Laser alignment of 3,4-dimethylthiophene at 10 GW/cm²

Treat 3,4-dimethylthiophene (SMILES Cc1cscc1C) as a rigid rotor with polarizabilities 16.76, 14.1 and 9.11 Å³ along its principal axes of inertia a, b and c (B3LYP/def2-SVPD), in a linearly polarized, nonresonant laser. With no angular momentum about the polarization, a state is a function of the polarization's direction n = (x, y, z) in that frame. In GHz, with L = −i n×∇ on the unit sphere, rounded rotational constants, a coupling of 0.3163 per Å³·GW/cm² and an isotropic shift dropped,

H = 3.56 L_x² + 2.02 L_y² + 1.31 L_z² − 24.2x² − 15.8y².

Ignoring nuclear spin, bound the ground level E, the distance δ to the lowest level that is odd under n → −n, and the alignment ⟨x²⟩. All claims are about this model, not about experiment.

Bounds, including derived ones, are rounded outwards (lower ones down, upper ones up). Percentages come from the printed numbers.

Write X = x², Y = y² and Z = z², so that X + Y + Z = 1. Since ‖(iL_x − w·yz)ψ‖² ≥ 0, L_x² ≥ w(Z − Y) − w²YZ for any real w, and cyclically for the other axes. The choices w = (−0.856, 2.73, −1.98) give

3.56 L_x² ≥ −3.04736(Z − Y) − 2.60854016YZ,
2.02 L_y² ≥ 5.5146(X − Z) − 15.054858ZX,
1.31 L_z² ≥ −2.5938(Y − X) − 5.135724XY,

so H ≥ U ≈ −16.0916X − 15.3464Y − 8.562Z − 2.6085YZ − 15.0549ZX − 5.1357XY. A quadratic on a triangle is lowest at a corner, or at a stationary point of an edge or of the inside. The corners give −16.0916, −15.3464 and −8.5620, and the stationary points −17.0320 at (0.75, 0, 0.25) and −17.0300 at (0.573, 0.427, 0). Hence E ≥ −17.032, where the potential alone gives −24.2.

The table shows what each square is worth, with the other w's optimized again. If the w's add to zero, U is the local energy of the exponential of a quadratic form, as in Barta's method. Slack is the distance to the best upper bound below, −16.1310833, relative to the zero-point energy 8.07.

choice | bound | slack
all three free | −17.032 | 11%
sum zero: (−0.806, 2.75, −1.944) | −17.045 | 11%
without 3.56 L_x² | −17.45 | 16%
without 2.02 L_y² | −20.00 | 48%
without 1.31 L_z² | −18.30 | 27%

Here the third free parameter gains almost nothing over Barta's form.

From above, |x|² has ⟨x²⟩ = 5/7 and energy 3.33·4/3 − 24.2·5/7 − 15.8/7, so E ≤ −15.102, too high by 13% of the zero-point energy. To converge, keep the spherical harmonics of one parity up to degree J (Ritz's upper bound), and among the rest replace the potential by −24.2. That lowers H and leaves only degree J + 2 coupled, while higher degrees lie above 1.31(J + 4)(J + 5) − 24.2.

J (even, odd) | E | odd level | δ | time
0, 1 | [−19.0, −13.3] | [−16.1, −14.3] | [−2.8, 4.7] | 10 ms
2, 3 | [−16.18, −16.01] | [−15.401, −15.377] | [0.60, 0.81] | 10 ms
4, 5 | [−16.1313, −16.1300] | [−15.396745, −15.396651] | [0.7332, 0.7347] | 10 ms
6, 7 | [−16.1310860, −16.1310833] | [−15.39673567, −15.39673553] | [0.734347, 0.734351] | 20 ms

This passes the three squares at J = 2. Without the laser δ would be 3.33, so it is now 0.22 of that. E is concave in the coefficient 24.2 of −x², with slope −⟨x²⟩. It is at least −16.00822 at 24 and −16.25462 at 24.4, and at most −16.13108 midway. So (−16.00822 + 16.13108)/0.2 ≤ ⟨x²⟩ ≤ (−16.13108 + 16.25462)/0.2, and the a axis of 3,4-dimethylthiophene has 0.6143 ≤ ⟨x²⟩ ≤ 0.6177. The last Ritz state has means (0.616, 0.222, 0.162) for (X, Y, Z), uncertified.

Gaps and ratios use the printed bounds unless stated. Intermediate decimals and uncertified values are each rounded from full precision.